Ground-state bootstrap of three planar rotors with nematic coupling

The angles φⱼ have period 2π, and nⱼ = −i ∂/∂φⱼ has no cut-off. H = n₁² + n₂² + n₃² + V, with
  V = 2 cos φ₁ + 2 cos φ₂ + 2 cos φ₃ − 2 cos(2φ₁ − 2φ₃) − 2 cos(2φ₁ − 2φ₂) − 2 cos(2φ₂ − 2φ₃).
Bound the ground energy E₀ on both sides.

Bounds, including derived ones, are rounded outwards (lower ones down, upper ones up). Gaps and growth factors come from the printed numbers.

The ground state is invariant under (φ₁, φ₂, φ₃) → (−φ₁, −φ₂, −φ₃), (φ₂, φ₃) → (φ₃, φ₂) and (φ₁, φ₂) → (φ₂, φ₁). For an angle θ, write i[H, θ] = 2κm with [θ, m] = i, and V′ = i[m, V]. The stationarity of m sin tθ is the recursion 2κt⟨m cos tθ m⟩ = ⟨V′ sin tθ⟩ − ½κt³⟨cos tθ⟩. For instance, at t = 1:
  θ = 2φ₁ − 2φ₃: κ = 8, m = 0.25n₁ − 0.25n₃, V′ = −0.5 sin φ₁ + 0.5 sin φ₃ + 2 sin(2φ₁ − 2φ₃) + sin(2φ₁ − 2φ₂) + sin(2φ₂ − 2φ₃)
    ⟨m cos θ m⟩ = (4 − ⟨cos(2φ₁ − φ₃)⟩ − ⟨cos(φ₁ − 2φ₃)⟩ − 16⟨cos(2φ₁ − 2φ₃)⟩ + 2⟨cos(2φ₁ − 2φ₂)⟩ + 2⟨cos(2φ₂ − 2φ₃)⟩ + ⟨cos(3φ₁ − 2φ₃)⟩ + ⟨cos(2φ₁ − 3φ₃)⟩ − 4⟨cos(4φ₁ − 4φ₃)⟩ − 2⟨cos(4φ₁ − 2φ₂ − 2φ₃)⟩ − 2⟨cos(2φ₁ + 2φ₂ − 4φ₃)⟩)/64
  θ = φ₁: κ = 1, m = n₁, V′ = −2 sin φ₁ + 4 sin(2φ₁ − 2φ₃) + 4 sin(2φ₁ − 2φ₂)
    ⟨m cos θ m⟩ = −0.5 − 0.25⟨cos φ₁⟩ + 0.5⟨cos 2φ₁⟩ + ⟨cos(φ₁ − 2φ₃)⟩ + ⟨cos(φ₁ − 2φ₂)⟩ − ⟨cos(3φ₁ − 2φ₃)⟩ − ⟨cos(3φ₁ − 2φ₂)⟩

For a real periodic F, H is the local energy ε = (H exp F)/exp F plus a positive form in the operators ∂ⱼ − ∂ⱼF. Take
  F = −0.9 cos φ₁ − 0.9 cos φ₂ − 0.9 cos φ₃ + 0.2 cos(2φ₁ − 2φ₃) + 0.2 cos(2φ₁ − 2φ₂) + 0.2 cos(2φ₂ − 2φ₃)
  ∂₁F = 0.9 sin φ₁ − 0.4 sin(2φ₁ − 2φ₃) − 0.4 sin(2φ₁ − 2φ₂)
  ∂₂F = 0.9 sin φ₂ + 0.4 sin(2φ₁ − 2φ₂) − 0.4 sin(2φ₂ − 2φ₃)
  ∂₃F = 0.9 sin φ₃ + 0.4 sin(2φ₁ − 2φ₃) + 0.4 sin(2φ₂ − 2φ₃)
  ε = −1.695 + 1.1 cos φ₁ + 1.1 cos φ₂ + 1.1 cos φ₃ + 0.405 cos 2φ₁ + 0.405 cos 2φ₂ + 0.405 cos 2φ₃ + 0.36 cos(2φ₁ − φ₃) + 0.36 cos(2φ₁ − φ₂) + 0.36 cos(φ₁ − 2φ₃) + 0.36 cos(φ₁ − 2φ₂) + 0.36 cos(2φ₂ − φ₃) + 0.36 cos(φ₂ − 2φ₃) − 0.56 cos(2φ₁ − 2φ₃) − 0.56 cos(2φ₁ − 2φ₂) − 0.56 cos(2φ₂ − 2φ₃) − 0.36 cos(3φ₁ − 2φ₃) − 0.36 cos(3φ₁ − 2φ₂) − 0.36 cos(2φ₁ − 3φ₃) − 0.36 cos(2φ₁ − 3φ₂) − 0.36 cos(3φ₂ − 2φ₃) − 0.36 cos(2φ₂ − 3φ₃) + 0.16 cos(4φ₁ − 4φ₃) + 0.16 cos(4φ₁ − 2φ₂ − 2φ₃) + 0.16 cos(4φ₁ − 4φ₂) + 0.16 cos(2φ₁ + 2φ₂ − 4φ₃) + 0.16 cos(2φ₁ − 4φ₂ + 2φ₃) + 0.16 cos(4φ₂ − 4φ₃)
A sum of squares proves ε ≥ −5.89, so E₀ ≥ −5.89.

At level L, an operator O combines products of up to L of V's exponentials, and of up to L − 1 with one nⱼ. Every state has ⟨O†O⟩ ≥ 0, and the ground state is stationary and has ⟨O†[H, O]⟩ ≥ 0 too. The least and greatest ⟨H⟩ that they allow bound E₀, by exactly checked semidefinite duals. The gap is from the lower bound to the best trial energy, relative to the energy gained from V, −E₀ ≈ 4.93.

L | operators | lower, from ⟨O†O⟩ alone | lower | upper | gap | seconds
1 | 16 | −6.12 | −5.71 | none | 0.16 | 0.2
2 | 118 | −4.9416 | −4.9389 | −0.61 | 8.1×10⁻⁴ | 8

Trial states give E₀ ≤ −4.53 (a product state) and E₀ ≤ −4.9349 (all |nⱼ| ≤ 9). With constraints left out at level 2:

restriction | lower | distance from the best trial energy grows by
no exponential multiplies an nⱼ | −4.967 | ×8.0
only multiples of one term's angle | −4.983 | ×12
⟨O†[H, O]⟩ ≥ 0 only at level 1, stationarity kept | −4.9405 | ×1.4
no product of two exponentials | −5.031 | ×24
no new operator uses φ₁, φ₂ or φ₃ | −5.14 | ×51

The constraints bound other means too. The last two columns are uncertified.

mean of | certified at level 2, with ⟨H⟩ ≤ the trial energy | an optimum of ⟨O†O⟩ ≥ 0 at level 1 | product state
cos(2φ₁ − 2φ₂) | [0.4401, 0.4471] | 0.51 | 0.35
cos φ₁ | [−0.8485, −0.8407] | −0.84 | −0.87
n₁² | [0.919, 0.945] | 0.65 | 0.94
n₁n₂ | [−0.243, −0.232] | −0.14 | 0 within 10⁻⁴

O = −sin φ₁ − sin φ₂ − sin φ₃ has zero mean, ⟨O[H, O]⟩ ≤ 2.287 and ⟨O²⟩ ≥ 1.177, so E₁ − E₀ ≤ 1.944 (diagonalization gives 1.842). Second-order perturbation theory gives −6.75, which is provably too low. The harmonic approximation min V + ½Σω, with min V ≈ −12 and ω ≈ 2, 7.21, 7.21, gives −3.79, which is provably too high.